Classical spins with compass and single-ion terms on the simple cubic lattice, with J₁, K₁, J₃ and A

The infinite simple cubic lattice consists of the integer points (x, y, z), with metric R² = x² + y² + z². Each site has a classical unit vector S in three dimensions, and each pair of class 1 has the energy J₁ S·S′ + K₁(n·S)(n·S′) and each pair of class 3 has the energy J₃ S·S′. For the separation (x, y, z) from S to S′, n is the shortest integer vector along it. Each site adds A S_z².

class | R² | example | pairs per site
1 | 1 | (0,0,0) to (1,0,0) | 3
3 | 3 | (0,0,0) to (1,1,1) | 4

Bound the ground-state energy per site, E₀, for (J₁, K₁, J₃, A) = (2, −6, 2, −1), (−2, 5, 2, −1), (3, −5, −2, −3) and (1, −3, 2, 2).

Lower bounds given as decimals are rounded down. Gaps come from the printed bounds.

The Luttinger–Tisza method relaxes |S| = 1 on every site to ⟨|S|²⟩ = 1 on average. The energy is then a quadratic form in Fourier modes, so E₀ ≥ min λ(k), where λ is the lowest eigenvalue of Λ = ½ Σ M e^(ik·r), summed over the separations r, with M the matrix of a bond S·MS′ (and twice the single-ion matrix at r = 0). Here k·r = ux + vy + wz. The nonzero upper entries are
Λ(x,x) = J₁(cos u + cos v + cos w) + K₁ cos u + 4J₃ cos u cos v cos w
Λ(y,y) = J₁(cos u + cos v + cos w) + K₁ cos v + 4J₃ cos u cos v cos w
Λ(z,z) = J₁(cos u + cos v + cos w) + K₁ cos w + 4J₃ cos u cos v cos w + A

Symmetric points of the zone, with some exact eigenvalues, are:
k₁ = (0°, 0°, 0°): 3J₁ + K₁ + 4J₃ (×2), 3J₁ + K₁ + 4J₃ + A
k₂ = (180°, 0°, 0°): J₁ − K₁ − 4J₃, J₁ + K₁ − 4J₃, J₁ + K₁ − 4J₃ + A
k₃ = (0°, 0°, 180°): J₁ − K₁ − 4J₃ + A, J₁ + K₁ − 4J₃ (×2)
k₄ = (180°, 180°, 0°): 4J₃ − J₁ − K₁ (×2), K₁ + 4J₃ + A − J₁
k₅ = (180°, 0°, 180°): 4J₃ − J₁ − K₁, 4J₃ + A − J₁ − K₁, K₁ + 4J₃ − J₁
k₆ = (180°, 180°, 180°): −3J₁ − K₁ − 4J₃ (×2), A − 3J₁ − K₁ − 4J₃

For (2, −6, 2, −1), the largest singular value of M is 4 in class 1 and 2 in class 3, and the single-ion term is at least −1, so term by term E₀ ≥ −3·4 − 4·2 − 1 = −21.
In floating point, λ = 7, −13, −12, −1, 0, −9 at the symmetric points. The least found is −13, at k₂. A grid of N steps along each reciprocal period misses at most B(2π/N)²/8, where B sums bounds on Λ's second derivatives in those phases. With B = 36, the grids N = 8, 64, 8192 (refined only where needed, in interval arithmetic) each have the least λ = −13, and so prove E₀ ≥ −15.8, −13.044, −13.0001, in 0.2 s.
Collinear spins with periods (1,0,0), (0,2,0), (0,0,2), pointing along [0,0,−1] at (0,0,0), (0,0,1); [0,0,1] at (0,1,0), (0,1,1), have energies per site, coupling by coupling, of (2, −6, −8, −1) and E = −13. So −13.0001 ≤ E₀ ≤ −13. Relative to the size of the upper bound, the gaps were 62% (terms) and 0.00077% (Luttinger–Tisza, all from the grid and rounding).

For (−2, 5, 2, −1), the largest singular value of M is 3 in class 1 and 2 in class 3, and the single-ion term is at least −1, so term by term E₀ ≥ −3·3 − 4·2 − 1 = −18.
Here λ = 6, −15, −16, 5, 4, −8 at the symmetric points. The least found is −16, at k₃. With B = 33, the grids N = 8, 64, 8192 each have the least λ = −16, and so prove E₀ ≥ −18.6, −16.040, −16.0001.
Collinear spins with periods (1,0,0), (0,1,0), (0,0,2), pointing along [0,0,1] at (0,0,0); [0,0,−1] at (0,0,1), have energies (−2, −5, −8, −1) and E = −16. So −16.0001 ≤ E₀ ≤ −16. The gaps were 13% (terms) and 0.00063% (Luttinger–Tisza, all from the grid and rounding).

For (3, −5, −2, −3), the largest singular value of M is 3 in class 1 and 2 in class 3, and the single-ion term is at least −3, so term by term E₀ ≥ −3·3 − 4·2 − 3 = −20.
Here λ = −7, 3, 6, −19, −16, 1 at the symmetric points. The least found is −19, at k₄. With B = 33, the grids N = 8, 64, 8192 each have the least λ = −19, and so prove E₀ ≥ −21.6, −19.040, −19.0001.
Collinear spins with periods (1,1,1), (1,−1,1), (−1,1,1), pointing along [0,0,1] at (0,0,0), (0,0,1); [0,0,−1] at (1,0,0), (0,1,0), have energies (−3, −5, −8, −3) and E = −19. So −19.0001 ≤ E₀ ≤ −19. The gaps were 5.3% (terms) and 0.00053% (Luttinger–Tisza, all from the grid and rounding).

For (1, −3, 2, 2), the largest singular value of M is 2 in class 1 and 2 in class 3, and the single-ion term is at least 0, so term by term E₀ ≥ −3·2 − 4·2 = −14.
Here λ = 8, −10, −10, 6, 4, −8 at the symmetric points. The least found is −10, at k₂ and k₃. With B = 30, the grids N = 8, 64, 8192 each have the least λ = −10, and so prove E₀ ≥ −12.4, −10.037, −10.0001, in 0.2 s.
Collinear spins with periods (1,0,0), (0,1,0), (0,0,2), pointing along [1,0,0] at (0,0,0); [−1,0,0] at (0,0,1), have energies (1, −3, −8, 0) and E = −10. So −10.0001 ≤ E₀ ≤ −10. The gaps were 40% (terms) and 0.0010% (Luttinger–Tisza, all from the grid and rounding).